Lehmann's bounds on two ¹A₁ levels of LiHeH₂⁵⁺ (T shape, R = 1.25 bohr)

Two electrons move in the continuum around fixed nuclei: H(1), H(2) and Li are each a distance R from He, with H(1) and H(2) opposite and Li at right angles to them, where R = 1.25. In atomic units Ĥ = h₁ + h₂ + 1/r₁₂, with h = −∇²/2 − 2/r_He − 1/r_H(1) − 1/r_H(2) − 3/r_Li. Energies omit the nuclear repulsion, 2·2/1.25 + 6/1.25 + 2·3/1.768 + 1/2.5 ≈ 11.794. The point group is C2v, with He at (0, 0, −0.54), H(1) at (0, 1.25, −0.54), H(2) at (0, −1.25, −0.54) and Li at (0, 0, 0.71). In the sector ¹A₁ (totally symmetric), the levels are E₀ ≤ E₁ ≤ …, with each multiplet counted once. Enclose the lowest few together.

Energy bounds are rounded outwards (lower ones and ρ down, upper ones up), and certified gaps are rounded up. The height above E₀ and its percentage come from the printed bounds.

The states of h below −1.85 are counted by the eigenvalues above 1 of its Birman–Schwinger kernel. Expanding that in 1540 Sturmians, with a bound on the rest, shows that eigenvalue number 14 is at most 0.963, so there are only 13: 6×a₁ + 3×b₂ + 3×b₁ + a₂. Gaussian orbitals |i⟩ approximate those, and 3×a₁ + b₂ + 2×b₁ more allow for correlation. Bounds on their residuals prove h ≥ Σ eᵢ|i⟩⟨i| − 1.85(1 − P), where P projects on all 19. These are the main ones used below, with their radius about the centre of charge, their mean inverse distance from each kind of centre (which shows where they sit) and their e:

orbital | √⟨r²⟩ | ⟨1/r_He⟩ | ⟨1/r_H(1)⟩ | ⟨1/r_Li⟩ | e
1a₁ | 0.834 | 1.00 | 0.61 | 2.76 | −7.379
2a₁ | 0.929 | 2.04 | 0.78 | 1.19 | −5.570
3a₁ | 1.7 | 0.84 | 0.78 | 0.69 | −3.201
4a₁ | 1.6 | 0.89 | 0.62 | 0.82 | −2.818
5a₁ | 2.0 | 0.61 | 0.57 | 0.81 | −2.602
6a₁ | 2.0 | 0.65 | 0.52 | 0.57 | −2.319

Without repulsion a configuration has its bare energy, the sum of its e. A state with an electron outside P is only known to lie above −7.379 − 1.85 = −9.229, a ceiling on every bound from these orbitals. Bazley's projection restores part of the repulsion: by Cauchy–Schwarz, 1/r₁₂ is at least the operator that is (Q r₁₂ Q)⁻¹ on a set Q of configurations and 0 elsewhere, so that replacement lowers every level.

Alone in Q, a configuration is lifted by 1/⟨r₁₂⟩, which is less than its true ⟨1/r₁₂⟩, while the others stay at their bare energies. The lowest few are:

sector | configuration | bare | ⟨r₁₂⟩ | bare + 1/⟨r₁₂⟩ | ⟨1/r₁₂⟩
¹A₁ | (1a₁)² | −7.379 − 7.379 = −14.758 | 0.8107 | −13.52 | 1.71
¹A₁ | 1a₁ 2a₁ | −7.379 − 5.570 = −12.949 | 1.129 | −12.06 | 1.26
¹A₁ | (2a₁)² | −5.570 − 5.570 = −11.140 | 1.106 | −10.24 | 1.27
¹A₁ | 1a₁ 3a₁ | −7.379 − 3.201 = −10.580 | 1.799 | −10.02 | 0.714
¹A₁ | 1a₁ 4a₁ | −7.379 − 2.818 = −10.197 | 1.710 | −9.61 | 0.836
¹A₁ | 1a₁ 5a₁ | −7.379 − 2.602 = −9.981 | 1.898 | −9.45 | 0.727
¹A₁ | 1a₁ 6a₁ | −7.379 − 2.319 = −9.698 | 2.086 | −9.22 | 0.582

That projection supplies a ρ ≤ Eₙ. Take the lowest n Ritz functions ψ of K correlated Gaussians, with upper bounds λ and residuals r = (Ĥ − λ)ψ. If their matrix of (Ĥ − x)(Ĥ − ρ) has k negative eigenvalues, then at least k levels lie between x and ρ, so Eₙ₋ₖ > x. That is Lehmann's bound. Even with half its kinetic energy, h is certified to stay above −13.1. So with T the electrons' kinetic energy and any s > 0, Ĥ + c ≥ (T + s)/2 for c = 26.2 + s/2. Dividing the product by Ĥ + c gives a weighted bound, in which (ρ + c)μ takes the place of ‖r‖² when x is near λ, for a certified μ ≥ 2⟨r|(T + s)⁻¹|r⟩. For comparison, "one by one" estimates the gap from applying that to single functions from the top down, each taking as its ρ the better of the result for the level above and Bazley's bound on it.

¹A₁ has 9·10/2 (a₁⊗a₁) + 4·5/2 (b₂⊗b₂) + 5·6/2 (b₁⊗b₁) + 1·2/2 (a₂⊗a₂) = 71 configurations. With Q made from the lowest orbitals:

orbitals | size of Q | E₀ ≥ | E₁ ≥ | E₂ ≥
1 | 1 | −13.525 | −12.949 | −11.140
2 | 3 | −13.482 | −11.964 | −10.580
3 | 4 | −13.480 | −11.962 | −10.580
4 | 5 | −13.476 | −11.962 | −10.580
6 | 12 | −13.457 | −11.929 | −10.159
9 | 21 | −13.438 | −11.908 | −10.142
13 | 34 | −13.435 | −11.906 | −10.131
16 | 53 | −13.402 | −11.859 | −10.105
19 | 71 | −13.353 | −11.826 | −10.083

Take n = 2, ρ = −10.083, s = 5 and c = 28.7. In brackets is each Ritz value's gap to its weighted lower bound, with both rounded outwards:

K | λ₀ | λ₁ | seconds
8 | −13.170 (0.899) | −11.596 (2.014) | 0.6
16 | −13.230 (0.261) | −11.668 (0.781) | 1.4
32 | −13.245 (0.059) | −11.699 (0.156) | 2.8
64 | −13.2492 (0.0079) | −11.705 (0.024) | 8.1
128 | −13.2497 (0.0012) | −11.7060 (0.0031) | 23
256 | −13.24982 (0.00013) | −11.70610 (0.00035) | 86

At K = 256, the certified gaps compare with the estimates from the matrix's diagonal alone:

level | ‖r‖²/(ρ − λ) | unweighted gap | μ(ρ + c)/(ρ − λ) | weighted gap | one by one
E₀ | 0.548/3.16682 ≈ 0.17 | 0.18 | 2.02×10⁻⁵·18.617/3.16682 ≈ 0.00012 | 0.00013 | 0.00022
E₁ | 0.611/1.62310 ≈ 0.38 | 0.38 | 2.96×10⁻⁵·18.617/1.62310 ≈ 0.00034 | 0.00035 | 0.00034

level | leading configurations (uncertified) | best enclosure | height above E₀
E₀ | (1a₁)² 92%, 1a₁ 2a₁ 6% | [−13.24995, −13.24982] | —
E₁ | 1a₁ 2a₁ 90%, (1a₁)² 6% | [−11.70645, −11.70610] | [1.54337, 1.54385] (±0.016%)